Ground-state bootstrap of a ring of quartic oscillators with one diagonal

On the whole of ℝ⁴, with ħ = 1, H = ½(p_x² + p_y² + p_z² + p_w²) + V and
  V = (x² + y² + z² + w²) + 0.5(x⁴ + y⁴ + z⁴ + w⁴) − (xw + xy + xz + yz + zw).
Bound the ground energy E₀ on both sides.

Bounds, including derived ones, are rounded outwards (lower ones down, upper ones up). Widths and growth factors come from the printed numbers, and keep two significant digits.

Expanded, V = 0.5x⁴ + 0.5y⁴ + 0.5z⁴ + 0.5w⁴ + x² − xy − xz − xw + y² − yz + z² − zw + w². The ground state is invariant under (x, y, z, w) → (−x, −y, −z, −w), (y, w) → (w, y) and (x, z) → (z, x). The partial derivatives of V are
  V_x = 2x³ + 2x − y − z − w
  V_y = 2y³ − x + 2y − z
  V_z = 2z³ − x − y + 2z − w
  V_w = 2w³ − x − z + 2w
Stationarity, ⟨[H, O]⟩ = 0, gives
  O = xp_x: ⟨p_x²⟩ = 2⟨x⁴⟩ + 2⟨x²⟩ − ⟨xy⟩ − ⟨xz⟩ − ⟨xw⟩
  O = yp_y: ⟨p_y²⟩ = 2⟨y⁴⟩ − ⟨xy⟩ + 2⟨y²⟩ − ⟨yz⟩
  O = xp_y − yp_x: −2⟨x³y⟩ + 2⟨xy³⟩ − ⟨x²⟩ − ⟨xz⟩ + ⟨y²⟩ + ⟨yz⟩ + ⟨yw⟩ = 0
  O = xp_w − wp_x: −2⟨x³w⟩ + 2⟨xw³⟩ − ⟨x²⟩ − ⟨xz⟩ + ⟨yw⟩ + ⟨zw⟩ + ⟨w²⟩ = 0
  O = yp_z − zp_y: −2⟨y³z⟩ + 2⟨yz³⟩ − ⟨xy⟩ + ⟨xz⟩ − ⟨y²⟩ − ⟨yw⟩ + ⟨z²⟩ = 0
  O = zp_w − wp_z: −2⟨z³w⟩ + 2⟨zw³⟩ − ⟨xz⟩ + ⟨xw⟩ + ⟨yw⟩ − ⟨z²⟩ + ⟨w²⟩ = 0
So E₀ = ⟨ε⟩, with ε = 1.5x⁴ + 1.5y⁴ + 1.5z⁴ + 1.5w⁴ + 2x² − 2xy − 2xz − 2xw + 2y² − 2yz + 2z² − 2zw + 2w².

Every state has ⟨O†O⟩ ≥ 0, and the ground state also has ⟨O†[H, O]⟩ ≥ 0, as O cannot lower its energy. For O = ∂_x + W, with a polynomial W, these are ⟨P⟩ ≥ 0 and ⟨N⟩ ≥ 0, where
  P = xV_x + W² − W_x, N = ½V_xx − 2WV_x + 0.5|∇W|², and likewise in the other variables.

From below:
  O = ∂_x + 1.5x − 0.4y − 0.4z − 0.4w: P₁ = 2x⁴ + 4.25x² − 2.2xy − 2.2xz − 2.2xw + 0.16y² + 0.32yz + 0.32yw + 0.16z² + 0.32zw + 0.16w² − 1.5
  O = ∂_y − 0.4x + 1.6y − 0.4z − 0.1w: P₂ = 2y⁴ + 0.16x² − 2.28xy + 0.32xz + 0.08xw + 4.56y² − 2.28yz − 0.32yw + 0.16z² + 0.08zw + 0.01w² − 1.6
  O = ∂_z − 0.4x − 0.4y + 1.5z − 0.4w: P₃ = 2z⁴ + 0.16x² + 0.32xy − 2.2xz + 0.32xw + 0.16y² − 2.2yz + 0.32yw + 4.25z² − 2.2zw + 0.16w² − 1.5
  O = ∂_w − 0.4x − 0.1y − 0.4z + 1.6w: P₄ = 2w⁴ + 0.16x² + 0.08xy + 0.32xz − 2.28xw + 0.01y² + 0.08yz − 0.32yw + 0.16z² − 2.28zw + 4.56w² − 1.6
  ε − 0.5P₁ − 0.5P₂ − 0.5P₃ − 0.5P₄ = 0.5x⁴ + 0.5y⁴ + 0.5z⁴ + 0.5w⁴ − 0.365x² + 0.04xy − 0.12xz + 0.04xw − 0.445y² + 0.04yz − 0.365z² + 0.04zw − 0.445w² + 3.1
This is 2.63 plus a sum of squares, whose exact Gram matrix has size 10.
Hence E₀ ≥ 2.63.

From above:
  O = ∂_x + 2.5x: N₅ = −10x⁴ − 7x² + 5xy + 5xz + 5xw + 4.125
  O = ∂_y + 2.3y: N₆ = −9.2y⁴ + 4.6xy − 6.2y² + 4.6yz + 3.645
  O = ∂_z + 2.5z: N₇ = −10z⁴ + 5xz + 5yz − 7z² + 5zw + 4.125
  O = ∂_w + 2.3w: N₈ = −9.2w⁴ + 4.6xw + 4.6zw − 6.2w² + 3.645
  −ε − 0.2N₅ − 0.22N₆ − 0.2N₇ − 0.22N₈ = 0.5x⁴ + 0.524y⁴ + 0.5z⁴ + 0.524w⁴ − 0.6x² − 0.012xy − 0.012xw − 0.636y² − 0.012yz − 0.6z² − 0.012zw − 0.636w² − 3.2538
This is −4.05 plus a sum of squares, whose exact Gram matrix has size 9.
Hence E₀ ≤ 4.05.

Give weight 1 to x, y, z and w and weight 2 to each momentum. Both conditions, for all O up to a total weight, and stationarity, for products of two such O, form a semidefinite program in the moments. Its least and greatest ⟨H⟩ bound E₀, and its duals are checked exactly. The width between the bounds is relative to the zero-point energy, E₀ − min V ≈ 3.38.

constraints | free moments | lower | upper | width | seconds
⟨V⟩ with position moments only | 19 | −0.1506 | none | — | 0.05
weight 2, without ⟨O†[H, O]⟩ ≥ 0 | 18 | 2.78 | none | — | 0.06
weight 2 (19 operators) | 18 | 2.78 | 3.96 | 0.35 | 0.1
weight 3 (55 operators) | 56 | 3.2225 | 3.258 | 0.011 | 0.4
weight 4 (140 operators) | 138 | 3.224977 | 3.22526 | 8.4×10⁻⁵ | 4
weight 5 (316 operators) | 322 | 3.22499032 | 3.22499075 | 1.3×10⁻⁷ | 100

Trial states give E₀ ≤ 3.36 (Hartree product) and E₀ ≤ 3.22499037 (15 oscillator states a variable). The bootstrap's upper bound passes the first at weight 3.

With constraints left out at weight 3, each bound's distance from the opposite end of the best interval, [3.22499032, 3.22499037], grows by the factor in brackets:

restriction | lower | upper
momenta appear in no product | 3.2173 (×3.1) | 3.68 (×14)
no O above weight 2 mixes variables | 3.2166 (×3.4) | 3.285 (×1.8)
⟨O†O⟩ only without momenta | 1.77 (×580) | 3.71 (×15)
⟨O†O⟩ only to weight 2 | 2.78 (×180) | 3.96 (×22)
no O of weight 3 acts on y or w | 3.03 (×78) | 3.55 (×9.8)

The same constraints bound other means. The further columns are uncertified.

mean of | certified at weight 3 | a loose optimum at weight 2, without ⟨O†[H, O]⟩ ≥ 0 | Hartree product state
x² | [0.296, 0.312] | 0.4509 | 0.27
y² | [0.284, 0.296] | 0.40 | 0.27
xy | [0.058, 0.070] | 0.16 | 0 within 10⁻⁴
yw | [0.0237, 0.0336] | 0.10 | 0 within 10⁻⁴
x⁴ | [0.256, 0.272] | 0.2033 | 0.20
p_x² | [0.927, 0.944] | 0.78 | 0.94

The loose optimum has ⟨x⁴⟩/⟨x²⟩² = 1.00, as if |x| took a single value, while the true ratio is in [2.62, 3.11]. The covariance of x and y is in [0.058, 0.070], so they are correlated. The variance of x is at least 0.296, so the dipole sum rule makes its polarizability at least 4 × 0.296² ≥ 0.350.